Building the Kantorovich potential of three dipoles on 9 sites of a triangular lattice

A finite lattice model has three dipoles, at most one per site. Along two unit vectors at 60°, the sites are A (3,0), B (2,1), C (3,1), D (1,2), E (2,2), F (3,2), G (1,3), H (2,3), J (0,4):

    A
   B C
  D E F
   G H
  J

The dipolar pair energy 200/r³ is rounded to w = 200, 38, 25, 11, 7, 4 at squared distances r² = 1, 3, 4, 7, 9, 13. The mean occupations are ρ = A 0.2, B 0.5, C 0.4, D 0.5, E 0.4, F 0.3, G 0.2, H 0.1, J 0.4. A plan is a mixture of configurations (lists of occupied sites) with these means, and V is the least mean repulsion of any plan. No quantum state with these occupations has less.

The pair energies are
    B   C   D   E   F   G   H   J
A 200 200  25  38  25  11  11   4
B     200 200 200  38  38  25  11
C          38 200 200  25  38   7
D             200  25 200  38  38
E                 200 200 200  25
F                      38 200  11
G                         200 200
H                              38

Given any potential u on the sites, call a configuration's repulsion minus its sum of u its net energy. If c is the lowest of the 84 net energies, averaging gives V ≥ c + Σ u_i ρ_i. Start from the Fermi–Amaldi potential, 2/3 of Σ_{j≠i} w_ij ρ_j, rounded: u = A 147, B 217, C 207, D 178, E 278, F 152, G 215, H 163, J 57. The lowest is BFG, with c = 114 − 217 − 152 − 215 = −470, so V ≥ −470 + 548.6 = 78.6.

If every lowest configuration has at most k dipoles in a set S, but ρ(S) > k, raising u on S by δ gains δ(ρ(S) − k), until a fuller configuration ties. Each step scans many sets for an S with a large gain. It lists the configurations that are lowest, then one that ties with them soonest and its present net energy. A site written twice counts double, and is raised by 2δ.
1. S = BDE has ρ = 1.4 but gets 1 from BFG. ADE has 2 there, at 263 − 147 − 178 − 278 = −340, so δ = 130. Now u = (147, 347, 207, 308, 408, 152, 215, 163, 57), c = −600, V ≥ 130.6.
2. S = CDFJ has ρ = 1.6 but gets 1 from ADE, BFG. CDH has 2 there, at 114 − 207 − 308 − 163 = −564, so δ = 36. Now u = (147, 347, 243, 344, 408, 188, 215, 163, 93), c = −636, V ≥ 152.2.
3. S = ABCJ has ρ = 1.5 but gets 1 from ADE, BFG, CDH. BEJ has 2 there, at 236 − 347 − 408 − 93 = −612, so δ = 24. Now u = (171, 371, 267, 344, 408, 188, 215, 163, 117), c = −660, V ≥ 164.2.
4. S = CEF has ρ = 1.1 but gets 1 from ADE, BEJ, BFG, CDH. CDE has 2 there, at 438 − 267 − 344 − 408 = −581, so δ = 79. Now u = (171, 371, 346, 344, 487, 267, 215, 163, 117), c = −739, V ≥ 172.1.
5. S = ABC has ρ = 1.1 but gets 1 from ADE, BEJ, BFG, CDE, CDH. BCG has 2 there, at 263 − 371 − 346 − 215 = −669, so δ = 70. Now u = (241, 441, 416, 344, 487, 267, 215, 163, 117), c = −809, V ≥ 179.1.
6. S = ACFJ has ρ = 1.3 but gets 1 from ADE, BCG, BEJ, BFG, CDE, CDH. CDJ has 2 there, at 83 − 416 − 344 − 117 = −794, so δ = 15. Now u = (256, 441, 431, 344, 487, 282, 215, 163, 132), c = −824, V ≥ 183.6.
7. S = AABBCCDEFFHJ has ρ = 4.2 but gets 4 from ADE, BCG, BEJ, BFG, CDE, CDH, CDJ. ADF has 5 there, at 75 − 256 − 344 − 282 = −807, so δ = 17. Now u = (290, 475, 465, 361, 504, 316, 215, 180, 149), c = −892, V ≥ 187.

The lowest configurations can now be mixed into ρ, and such a plan attains the bound:
probability | configuration | repulsion | sum of u
0.3 | BEJ | 200 + 11 + 25 = 236 | 1128
0.2 | ADF | 25 + 25 + 25 = 75 | 967
0.1 | BCG | 200 + 38 + 25 = 263 | 1155
0.1 | BFG | 38 + 38 + 38 = 114 | 1006
0.1 | CDE | 38 + 200 + 200 = 438 | 1330
0.1 | CDH | 38 + 38 + 38 = 114 | 1006
0.1 | CDJ | 38 + 7 + 38 = 83 | 975
Hence V = 0.3·236 + 0.2·75 + 0.1·263 + 0.1·114 + 0.1·438 + 0.1·114 + 0.1·83 = 187, which is 224.58 below the mean field, Σ_{i<j} w_ij ρ_i ρ_j = 411.58. Relative to that 224.58, the gap was 48% initially, 15% after step 2, 6.6% after step 4 and 1.5% after step 6.